A ring of 26 squares around 2/5 of a flux quantum

· A B C · · ·
· D E F G H I
· J ○ ○ K · ·
· L M ○ N O ·
· P Q R S T ·
U V W X Y Z ·

A flux f = 2/5 threads the hole ○, and the lettered unit squares are field-free, with Neumann walls. Bound the lowest eigenvalue λ₁ of the continuum magnetic Laplacian.

Bounds, including those on the difference between two levels, are rounded outwards (lower ones down, upper ones up). Gaps and that difference come from the printed bounds.

For an upper bound, let ψ have constant modulus, and let its phase change only across the strips from the hole to the outside: J and K of length 1; BE, CF, LM, NO and RX of length 2; MQW of length 3. They cross at right angles in M, and add like resistors, to Σ1/length = 29/6, so λ₁ ≤ (4π/5)²/(26×29/6) ≤ 0.0503.

From below, split ψ into its means on the squares and a remainder, which costs at least π². That gives 1/λ₁ ≤ 1/a + 1/π², where a is the lowest level of the squares' graph Laplacian, with the phase 4π/5 on QR and WX. Less 0.025, that matrix has these Gaussian pivots:

square | neighbours | diagonal | pivot
A | B D | 1.975 | 1.975
B | A C E | 2.975 | 2.469
C | B F | 1.975 | 1.570
D | A E J | 2.975 | 2.338
E | B D F | 2.975 | 1.788
F | C E G | 2.975 | 1.344
G | F H K | 2.975 | 2.231
H | G I | 1.975 | 1.527
I | H | 0.975 | 0.320
J | D L | 1.975 | 1.134
K | G N | 1.975 | 1.053
L | J M P | 2.975 | 2.032
M | L Q | 1.975 | 1.483
N | K O S | 2.975 | 1.987
O | N T | 1.975 | 1.472
P | L Q V | 2.975 | 2.303
Q | M P R W | 3.975 | 2.516
R | Q S X | 2.975 | 2.578
S | N R T Y | 3.975 | 2.930
T | O S Z | 2.975 | 1.680
U | V | 0.975 | 0.975
V | P U W | 2.975 | 1.357
W | Q V X | 2.975 | 1.324
X | R W Y | 2.975 | 1.323
Y | S X Z | 2.975 | 1.378
Z | T Y | 1.975 | 0.00032

All 26 are positive, so a > 0.025 and λ₁ ≥ 0.0249. On Crouzeix–Raviart triangles of diameter h:

h | edges | Liu's bound | linear Ritz | gap/Ritz | time
1 | 174 | 0.0273 | 0.0341 | 20% | 20 ms
1/2 | 660 | 0.0290 | 0.0318 | 8.8% | 40 ms
1/4 | 2568 | 0.0297 | 0.0309 | 3.9% | 60 ms
1/8 | 10128 | 0.03008 | 0.03051 | 1.4% | 0.4 s

Given Liu's bound on a higher level, Lehmann–Goerisch with quartic elements encloses two.

f | graph bound | given | λ₁ | λ₂ | strips' bound
1/12 | 0.00114 | λ₃ ≥ 0.235 | 0.001395 to 0.001396 | 0.1357 to 0.1358 | π²/4524 ≤ 0.00219
1/6 | 0.00458 | λ₃ ≥ 0.248 | 0.005551 to 0.005553 | 0.1213 to 0.1214 | π²/1131 ≤ 0.00873
1/4 | 0.0101 | λ₃ ≥ 0.265 | 0.01236 to 0.01237 | 0.1036 to 0.1037 | 3π²/1508 ≤ 0.0197
1/3 | 0.0177 | λ₃ ≥ 0.282 | 0.02160 to 0.02161 | 0.08547 to 0.08548 | 4π²/1131 ≤ 0.0350
2/5 | 0.0249 | λ₃ ≥ 0.293 | 0.03028 to 0.03030 | 0.07194 to 0.07195 | 48π²/9425 ≤ 0.0503
5/12 | 0.0267 | λ₃ ≥ 0.295 | 0.03251 to 0.03252 | 0.06886 to 0.06888 | 25π²/4524 ≤ 0.0546
1/2 | 0.0327 | λ₃ ≥ 0.301 | 0.04010 to 0.04011 | 0.05933 to 0.05934 | 3π²/377 ≤ 0.0786

At f = 1/2 they avoid crossing by 0.0192 to 0.0193, and the lower quartic state has these probabilities, in percent and uncertified:

   ·  0.1 <0.1  0.1    ·    ·    ·
   ·  0.4  0.1  0.2  1.1  1.5  1.7
   ·  1.8    ○    ○  2.6    ·    ·
   ·  4.1  5.0    ○  4.8  5.5    ·
   ·  5.7  6.0  6.3  6.2  6.3    ·
 7.0  6.7  6.6  6.7  6.7  6.8    ·